Local energies of the spin-(½, 1) XXZ bond-alternating chain

Each cell n ∈ ℤ has spins aₙ and bₙ of lengths ½ and 1 (ħ = 1), and

H = Σₙ [aˣₙbˣₙ + aʸₙbʸₙ + 1.5 aᶻₙbᶻₙ − 1.5 (bˣₙaˣₙ₊₁ + bʸₙaʸₙ₊₁) − 2.25 bᶻₙaᶻₙ₊₁].

Bound the ground-state energy per cell, e, by Barta's inequality with Jastrow functions.

Bounds are rounded outwards (lower ones down, upper ones and ⟨H⟩ up), but a fraction's decimal after ≈ is rounded to the nearest. Gaps come from the printed bounds.

Turning a₁, b₂, a₃, b₄, … by π about z leaves no positive off-diagonal element. The ground state is then nonnegative, so for any ψ > 0, e is an average of the local energy Hψ/ψ per cell over configurations, and at least its minimum. For spins of length s and z component m, put ψ = φ Π √binomial(2s, s + m). A step from m to m ± 1 then contributes s ∓ m in place of a square root. A pattern lists the sites in the order a₁, b₁, a₂, … and repeats. In patterns, +, 0 and − are m = 1, 0 and −1.

For φ = 1 the local energy is −0.375 on ↑+, −1.25 on ↑0, −2.125 on ↑−, −0.8125 on ↑+↑0, −2.0625 on ↑0↓+ and −2.875 on ↑−↓+, and a search of all patterns finds nothing lower than −2.875.

For φ = Πₙ u^((bᶻₙ)²), lowering aᶻₙ and raising bᶻₙ multiplies φ by u^(2bᶻₙ + 1); lowering bᶻₙ and raising aᶻₙ₊₁, by u^(−2bᶻₙ + 1) (with the values before the move).

pattern | local energy | at u = 15/8
↑+ | −0.375 | −0.3750
↑0 | −1.25u | −2.3438
↑− | 0.375 − 2.5u⁻¹ | −0.9583
↑+↑0 | −0.1875 − 0.625u | −1.3594
↑0↓+ | −0.9375 − 0.5u⁻¹ − 0.625u | −2.3760
↑−↓+ | −1.875 − u⁻¹ | −2.4083

Each piece of the local energy depends on at most two consecutive spins, so a configuration is a path through overlapping words, and the lowest is a cycle. The table shows a few, including the lowest from a search of them all, the pattern ↑−↓+, so e ≥ −289/120 ≈ −2.4083.

For φ = Πₙ u^(2 aᶻₙbᶻₙ) v^((bᶻₙ)²) w^(2 bᶻₙaᶻₙ₊₁), lowering aᶻₙ and raising bᶻₙ multiplies φ by u^(−2bᶻₙ − 1) v^(2bᶻₙ + 1) w^(−2bᶻₙ₋₁ + 2aᶻₙ₊₁); lowering bᶻₙ and raising aᶻₙ₊₁, by u^(−2aᶻₙ + 2bᶻₙ₊₁) v^(−2bᶻₙ + 1) w^(2bᶻₙ − 1).

pattern | local energy | at u = 3/4, v = 3/2, w = 4/3
↑+ | −0.375 | −0.3750
↑0 | −0.5u⁻¹vw − 0.75uvw⁻¹ | −1.9661
↑− | 0.375 − uv⁻¹w³ − 1.5u³v⁻¹w | −1.3727
↑+↑0 | −0.1875 − 0.625u⁻¹vw⁻¹ | −1.1250
↑0↑− | 0.1875 − 0.25u⁻¹vw³ − 1.25uv⁻¹w − 0.375u³vw⁻¹ | −2.0090
↑−↓+ | −1.875 − uv⁻¹w⁻³ | −2.0859
↑+↓0↓0 | 0.625 − 0.25(u⁻³vw⁻¹ + uvw⁻¹) − 0.5u⁻¹v⁻¹w − (1/6)(u⁻¹vw⁻¹ + u⁻¹vw³) | −1.8853

With words of four spins, the search finds no cycle below the pattern ↑−↓+, so e ≥ −267/128 ≈ −2.0859.

A matrix-product state of bond dimension 32 gives e ≤ −2.0120. Each row below optimizes one factor for every product of z components of its type and of even degree. Distances count places in the order above. The factors printed above were simplified, so a row of the same type can do better. A gap is the distance to −2.0120 as a fraction of |e| ≈ 2.0120.

products | factors | e ≥ | gap | some lowest patterns | ⟨H⟩ in ψ | time
one site | 1 | −2.397 | 19% | ↑0, ↑−↓+ | −1.025 | 0.01 s
pairs, distance ≤ 1 | 3 | −2.068 | 2.8% | ↑0, ↑−↓+, ↓+↓0 | −1.588 | 0.01 s
pairs, distance ≤ 2 | 5 | −2.066 | 2.7% | ↑0↑−, ↑0↓0, ↑−↓+ | −1.564 | 0.01 s
pairs, distance ≤ 3 | 7 | −2.047 | 1.7% | ↑−↓+, ↑0↑0↓0↓0, ↑+↓0↑0↑−↓0 | −1.743 | 0.05 s
pairs, distance ≤ 4 | 9 | −2.043 | 1.5% | ↑0↓0, ↑−↓+, ↑+↑+↓−↓− | −1.770 | 0.1 s
degree ≤ 4, distance ≤ 2 | 9 | −2.061 | 2.4% | ↑+↓−, ↑0↓0, ↑−↓+ | −1.671 | 0.03 s
degree ≤ 4, distance ≤ 3 | 19 | −2.024 | 0.60% | ↑−↓+, ↑0↑0↓0↓0, ↑0↓0↓+↑0↓− | −1.858 | 0.3 s

So local energies and that state give −2.024 ≤ e ≤ −2.0120. The lower bound comes from the optimized factors of the row “degree ≤ 4, distance ≤ 3”, by a separate certificate that is not printed. For comparison, locally translation-invariant density matrices on seven spins give e ≥ −2.0132 (0.4 s), a gap of 0.0012, which is 10 times narrower than the 0.0120 of local energies. Altogether, with those density matrices, −2.0132 ≤ e ≤ −2.0120.